A particle in a floor plan of 13 rectangles

· A B ·
C D E F
G H I J
K L M ·

The columns are 2, 2, 4 and 3 wide, and the rows, from the top, 1, 1, 1 and 2 high. Bound the lowest eigenvalue λ of the continuum −∇² in the lettered region, with ψ = 0 on its walls. How much does λ rise when one rectangle is removed?

Bounds, including those on each rise, are rounded outwards (lower ones down, upper ones up). Gaps and rises come from the printed bounds.

Enlarging the region lowers λ, so the enclosing 11×5 box gives λ ≥ π²(1/121 + 1/25) ≥ 0.4763. Rounding it into a disc of the same area 44 also lowers it (Faber–Krahn), so λ ≥ 2.4048²π/44 ≥ 0.4129. Along a wall-to-wall chord of length ℓ, the kinetic energy is at least π²/ℓ² per unit probability. Summed over the axis-parallel chords through a point, 1/ℓ² is 1/121 + 1/25 = 146/3025 in D, E, H and I; 1/64 + 1/25 = 89/1600 in L and M; 1/36 + 1/25 = 61/900 in A and B; 1/121 + 1/16 = 137/1936 in C and G; 1/64 + 1/16 = 5/64 in K; 1/121 + 1/4 = 125/484 in F and J. So λ ≥ 146π²/3025 ≥ 0.4763.

The inscribed 6×5 rectangle ABDEHILM gives λ ≤ 61π²/900 ≤ 0.6690. A better trial state mixes the normalized ground states of two rectangles, each extended by zero: u₁ on ABDEHILM (6×5, level 0.6690) and u₂ on CDEGHIKLM (8×4, level 0.7711). Where they overlap, (∫uᵢuⱼ, ∫∇uᵢ·∇uⱼ) is (0.828, 0.455) for u₁u₂. These are rounded to the safe side, and ψ = 2u₁ + u₂ has ∫ψ² ≥ 8.312 and ∫|∇ψ|² ≤ 5.2671, so λ ≤ 0.6337.

Hersch's method gives each shared edge its own number p, and adds p∫ψ² over that edge to the energy on one side and −p∫ψ² on the other, which changes nothing in total. Each rectangle then separates into intervals with these Robin coefficients at their ends (∞ at walls), and λ is at least the lowest rectangle's level. The table gives each interval's two coefficients and its ground state, with rounded constants and coordinates measured within the rectangle, and adds up the exact levels, each rounded down.

rectangle | x ends: ground state | y ends: ground state | level ≥
A | (∞, −0.093): sin(0.721x) | (−0.987, ∞): sin(0.197(1−y)) | 0.520 + 0.038 = 0.558
B | (0.093, ∞): sin(0.444(4−x)) | (−0.877, ∞): sin(0.600(1−y)) | 0.197 + 0.360 = 0.557
C | (∞, −0.895): sinh(0.833x) | (−0.543, ∞): sin(1.12(1−y)) | −0.695 + 1.252 = 0.557
D | (0.895, −0.087): sin(0.456x + 0.47) | (−0.278, 0.987): sin(0.592(1−y) + 0.54) | 0.207 + 0.349 = 0.556
E | (0.087, 1.299): sin(0.378(4−x) + 0.28) | (−0.195, 0.877): cos(0.644y + 0.29) | 0.143 + 0.414 = 0.557
F | (−1.299, ∞): sinh(1.30(3−x)) | (−0.11, ∞): sin(1.50(1−y)) | −1.685 + 2.242 = 0.557
G | (∞, −0.524): sinh(0.191x) | (0.122, 0.543): cos(0.771y − 0.16) | −0.037 + 0.594 = 0.557
H | (0.524, −0.076): cos(0.375x − 0.95) | (0.157, 0.278): cos(0.645y − 0.24) | 0.140 + 0.416 = 0.556
I | (0.076, 1.458): sin(0.379(4−x) + 0.25) | (0.234, 0.195): cos(0.643y − 0.35) | 0.143 + 0.413 = 0.556
J | (−1.458, ∞): sinh(1.46(3−x)) | (∞, 0.11): sin(1.64y) | −2.125 + 2.682 = 0.557
K | (∞, −0.453): sin(0.263x) | (∞, −0.122): sin(0.699y) | 0.069 + 0.488 = 0.557
L | (0.453, −0.096): cos(0.329x − 0.94) | (∞, −0.157): sin(0.670y) | 0.108 + 0.449 = 0.557
M | (0.096, ∞): sin(0.446(4−x)) | (∞, −0.234): sin(0.599y) | 0.198 + 0.359 = 0.557

Hence λ ≥ 0.556, set by D, H and I. Subdividing tightens this. Each row below uses the optimal p on its grid for the lower bound, and Rayleigh–Ritz with piecewise biquadratic functions for the upper one. Graded parts grow as 1:3:5:… from both ends.

parts per side | numbers p | functions | lower | upper | gap/upper | time
1 | 18 | 37 | 0.557 | 0.576 | 3.3% | 5 ms
2 equal | 88 | 177 | 0.5624 | 0.5720 | 1.7% | 10 ms
4 equal | 384 | 769 | 0.5660 | 0.5708 | 0.84% | 30 ms
8 equal | 1600 | 3201 | 0.5680 | 0.5704 | 0.42% | 0.1 s
8 graded | 1600 | 3201 | 0.56908 | 0.57009 | 0.18% | 0.1 s
16 graded | 6528 | 13057 | 0.56974 | 0.57004 | 0.053% | 0.7 s

The certificate's 0.556 closes 85% of the gap between the chords' 0.4763 and the upper bound 0.57004.

Removing a rectangle can only raise λ. The same method encloses the new level, here for seven of the rectangles, favouring the well-occupied ones, beside the (uncertified) probability that each held before. Rises are measured from [0.56974, 0.57004].

removed | probability | lower | upper | rise
A | 1.2% | 0.6562 | 0.6575 | 15% to 16%
D | 7.5% | 0.8088 | 0.8114 | 41% to 43%
E | 16% | 0.9519 | 0.9535 | 66% to 68%
H | 13% | 0.8782 | 0.8810 | 54% to 55%
I | 24% | 1.100 | 1.103 | 92% to 94%
K | 2.0% | 0.6251 | 0.6259 | 9.6% to 9.9%
M | 19% | 0.998 | 1.001 | 75% to 76%